Exactly solvable pieces for the spin-1 Heisenberg model on a modulated square lattice, J = (1, 1/4)

Spins 1 sit on an infinite square lattice with a periodic pattern of couplings. Its 2D cell has three sites (A1, A2, B), and A2(−1,0) is A2 shifted by (−1,0) cells. Each cell's six bonds form two symmetry classes:
class 1, J₁ = 1: A1–A2, A1–A2(−1,0) (making chains)
class 2, J₂ = 1/4: A1–B(0,1), A1–B(−1,1), A2–B, A2–B(1,0) (making one-dimensional strands)
H = Σ J Sᵢ·Sⱼ counts each bond once, with ħ = 1. Bound the ground-state energy per site, e.

Decimal bounds are rounded outwards (lower ones down, upper ones up). Gaps and percentages come from the printed numbers.

Let cₖ be the mean of ⟨S·S⟩ over class k. The classes have 2/3 and 4/3 bonds per site, so e = (2/3)c₁ + (1/3)c₂. An operator inequality on a small piece, averaged over its symmetry copies, constrains c₁ and c₂ in any state. Minimizing e under such constraints gives a lower bound. A piece's sites are numbered as listed, and a sum of spins shares its letter with its quantum number.

Single bonds allow −2 ≤ c₁, c₂ ≤ 1, so e ≥ −2, with the optimum c = (−2, −2).

Stars.
(a) On the three-arm star {A1, A2, A2(−1,0), B(0,1)}, K = S₂+S₃+S₄ and T = S₁+K give S₁·K = (1/2)T(T+1) − (1/2)K(K+1) − 1, with minimum −4 at (K, T) = (3, 2) (next −3 at (2, 1), then −2 at (1, 0)). Its bonds 1–2, 1–3 (class 1) and 1–4 (class 2) give 2c₁ + c₂ ≥ −4, which the last optimum's −6 violates.
By (a), e = (1/3)(2c₁ + c₂) ≥ −4/3, now at c = (−3/2, −1).

Complete multipartite pieces.
(b) On the square {A1, B, A2, A2(−1,0)} (opposite corners first), K = S₁+S₂, L = S₃+S₄ and T = K+L give K·L = (1/2)T(T+1) − (1/2)L(L+1) − (1/2)K(K+1), with minimum −6 at (K, L, T) = (2, 2, 0) (next −5 at (2, 2, 1)). Its bonds 1–3, 1–4 (class 1) and 2–3, 2–4 (class 2) give 2c₁ + 2c₂ ≥ −6, which the last optimum's −5 satisfies.
They gain nothing, as c = (−3/2, −1) still satisfies both inequalities kept for these pieces. The other is 4c₂ ≥ −6, from equal weights on the square {A1, A2(−1,1), B(0,1), B(−1,1)} (opposite corners first).

Trial states give upper bounds.
Put A2 down and A1 and B up, reversing with each step along the second axis. Then 2 of 2 and 4 of 4 bonds are antiparallel, so c = (−1, −1) and e ≤ −1.
On each antiparallel bond of class 1, with i up and j down, now apply exp(−2iθ SˣᵢSʸⱼ), and write s = sin θ, u = cos θ. These gates commute, and a partner of spin S shortens a site's mean spin by u^(2S). Summing 2S over a site's partners gives m = 4 (A1, A2) and 0 (B). With g = uᵐ⁻¹, a gated bond's ⟨S·S⟩ is multiplied by gᵢgⱼ + s(gᵢ + gⱼ), and any other's by u^(2S) for each partner that its ends don't share:
  c₁ = −u⁶ − 2su³
  c₂ = −u⁴
At s = 0.22, c ≈ (−1.2702, −0.9055) and e ≤ −1.1486.

Each row keeps the pieces above it, except in the last column. Gaps run from the exact fractions above to the −1.1486 of the gated state, relative to its magnitude.
pieces added | inequalities kept for these pieces (the strongest for each left side) | e ≥ | gap | e ≥ from these and single bonds
single bonds | 4 | −2.0000 | 74% | −2.0000
stars | 5 | −1.3334 | 16% | −1.3334
complete multipartite pieces | 2 | −1.3334 | 16% | −1.6667
The last column also rests on:
  for complete multipartite pieces, e = (1/3)c₁ + (1/6)(2c₁ + 2c₂) ≥ −2/3 − 1 = −5/3
Of the inequalities kept in all rows together, four aren't printed above, as no bound in the table needs them.

So −1.3334 ≤ e ≤ −1.1486. With e ≤ −1.1486, single bonds and the lettered inequalities force c₁ ≤ −0.722; c₂ ≤ 0.555.

Varying J₂ alone also uses:
  2c₁ ≥ −3, from equal weights on the two-arm star {A1, A2, A2(−1,0)}
  4c₂ ≥ −5, from equal weights on the four-arm star {B, A2, A1(0,−1), A2(−1,0), A1(1,−1)}
  2c₁ + 2c₂ ≥ −5, from equal weights on the four-arm star {A1, A2, A2(−1,0), B(0,1), B(−1,1)}
The bound is then a broken line:
J₂ | optimal c | e ≥
0 to 1/2 | (−3/2, −1) | −1 − (4/3)J₂
1/2 to 2 | (−5/4, −5/4) | −5/6 − (5/3)J₂